Sums of squares for a spin-½ chain with YIY, XX and XZ terms

Each site n ∈ ℤ has a spin ½, with Pauli matrices Xₙ, Yₙ, Zₙ, and

H = Σₙ [−YₙYₙ₊₂ + XₙXₙ₊₁ + 0.75 XₙZₙ₊₁].

Bound the ground-state energy per site, e, by writing H as a constant plus squares.

Bounds are rounded outwards (lower ones down, upper ones up). Gaps come from the printed numbers.

Term by term, e ≥ −2.75. Anticommuting terms do better, with a term shared among its translates where that helps: (−Y₁Y₃ + 0.375X₁Z₂ + X₂X₃ + 0.375X₂Z₃)² = 2.28125, so e ≥ −√2.28125 ≥ −1.511.

A square A†A has a nonnegative mean, and a Pauli string's lies in [−1, 1]. Write ≃ for equality once summed over translates.
A = 9 + 2X₂X₃ + 3X₂Z₃ + 3X₃X₄ + 2X₃Z₄ − 3X₁X₃ − 7Y₁Y₃ − 4Z₁Z₃ has A†A = 181 − 12X₁X₂ − 24Z₁X₂ + 36X₂X₃ + 54X₂Z₃ + 54X₃X₄ + 36X₃Z₄ − 110X₁X₃ − 150Y₁Y₃ − 114Z₁Z₃ + 12X₂X₄ + 8X₂Z₄ − 18X₁X₄ − 12X₁Z₄ ≃ 181 + 78X₁X₂ + 90X₁Z₂ − 24Z₁X₂ − 98X₁X₃ + 8X₁Z₃ − 150Y₁Y₃ − 114Z₁Z₃ − 18X₁X₄ − 12X₁Z₄.
B = 10 + 3X₂X₃ + 2X₂Z₃ + 5X₃X₄ + 3X₃Z₄ + X₁X₃ − X₁Z₃ + 3Z₁Z₃ − 6Y₃Y₅ has B†B = 194 + 2X₁X₂ + 12Z₁X₂ + 60X₂X₃ + 40X₂Z₃ + 100X₃X₄ + 60X₃Z₄ + 20X₁X₃ − 20X₁Z₃ − 6Y₁Y₃ + 60Z₁Z₃ + 30X₂X₄ + 18X₂Z₄ − 120Y₃Y₅ + 10X₁X₄ + 6X₁Z₄ ≃ 194 + 162X₁X₂ + 100X₁Z₂ + 12Z₁X₂ + 50X₁X₃ − 2X₁Z₃ − 126Y₁Y₃ + 60Z₁Z₃ + 10X₁X₄ + 6X₁Z₄.
The summand of H is then ≃ 0.00252 A†A + 0.00494 B†B − 1.41448 + 0.00316 X₁X₂ + 0.0292 X₁Z₂ + 0.0012 Z₁X₂ − 0.00004 X₁X₃ − 0.01028 X₁Z₃ + 0.00044 Y₁Y₃ − 0.00912 Z₁Z₃ − 0.00404 X₁X₄ + 0.0006 X₁Z₄, so e ≥ −1.47256, after subtracting the sizes of the leftover strings.

Matrix-product states of bond dimension χ give e ≤ −1.217 (χ = 2), −1.256 (χ = 4), −1.258 (χ = 8) and −1.259 (χ = 16 to 32). From its unrounded means, the best has ⟨A†A⟩ = 16.6 and ⟨B†B⟩ = 25. With their weights these contribute 0.042 + 0.124 = 0.166 to its excess of about 0.214 over −1.47256, and the leftover strings the rest. The best product state found has −1.125, which puts the correlation energy at about 0.134. Gaps to −1.259 below are fractions of that.

A semidefinite program finds the best squares built from all strings, of limited length, in a window of sites, with leftover terms of H bounded by their size:

most factors | most sites spanned | window | strings | e ≥ | gap | time
1 | 1 | 4 | 13 | −2.25001 | 740% | 0.01 s
1 | 1 | 12 | 37 | −2.25001 | 740% | 0.02 s
2 | 2 | 4 | 40 | −1.511 | 188% | 0.01 s
2 | 2 | 10 | 112 | −1.409 | 112% | 0.09 s
2 | 3 | 6 | 100 | −1.371 | 84% | 0.07 s
3 | 3 | 4 | 112 | −1.511 | 188% | 0.04 s
3 | 3 | 6 | 208 | −1.327 | 51% | 0.5 s
2 | 3 | 10 | 184 | −1.338 | 59% | 0.6 s
3 | 3 | 8 | 304 | −1.309 | 37% | 3 s
3 | 4 | 6 | 397 | −1.327 | 51% | 2 s

So −1.309 ≤ e ≤ −1.259. The lower bound comes from the row (3, 3, 8), by a separate certificate that is not printed.

uncertified mean | best row's optimum | trial state
YₙYₙ₊₂ | 0.510 | 0.324
XₙXₙ₊₁ | −0.608 | −0.727
XₙZₙ₊₁ | −0.255 | −0.278
ZₙXₙ₊₁ | −0.209 | −0.262
XₙXₙ₊₂ | 0.597 | 0.733
XₙZₙ₊₂ | 0.289 | 0.321
ZₙZₙ₊₂ | −0.161 | −0.119
XₙXₙ₊₃ | −0.537 | −0.691
XₙZₙ₊₃ | −0.188 | −0.232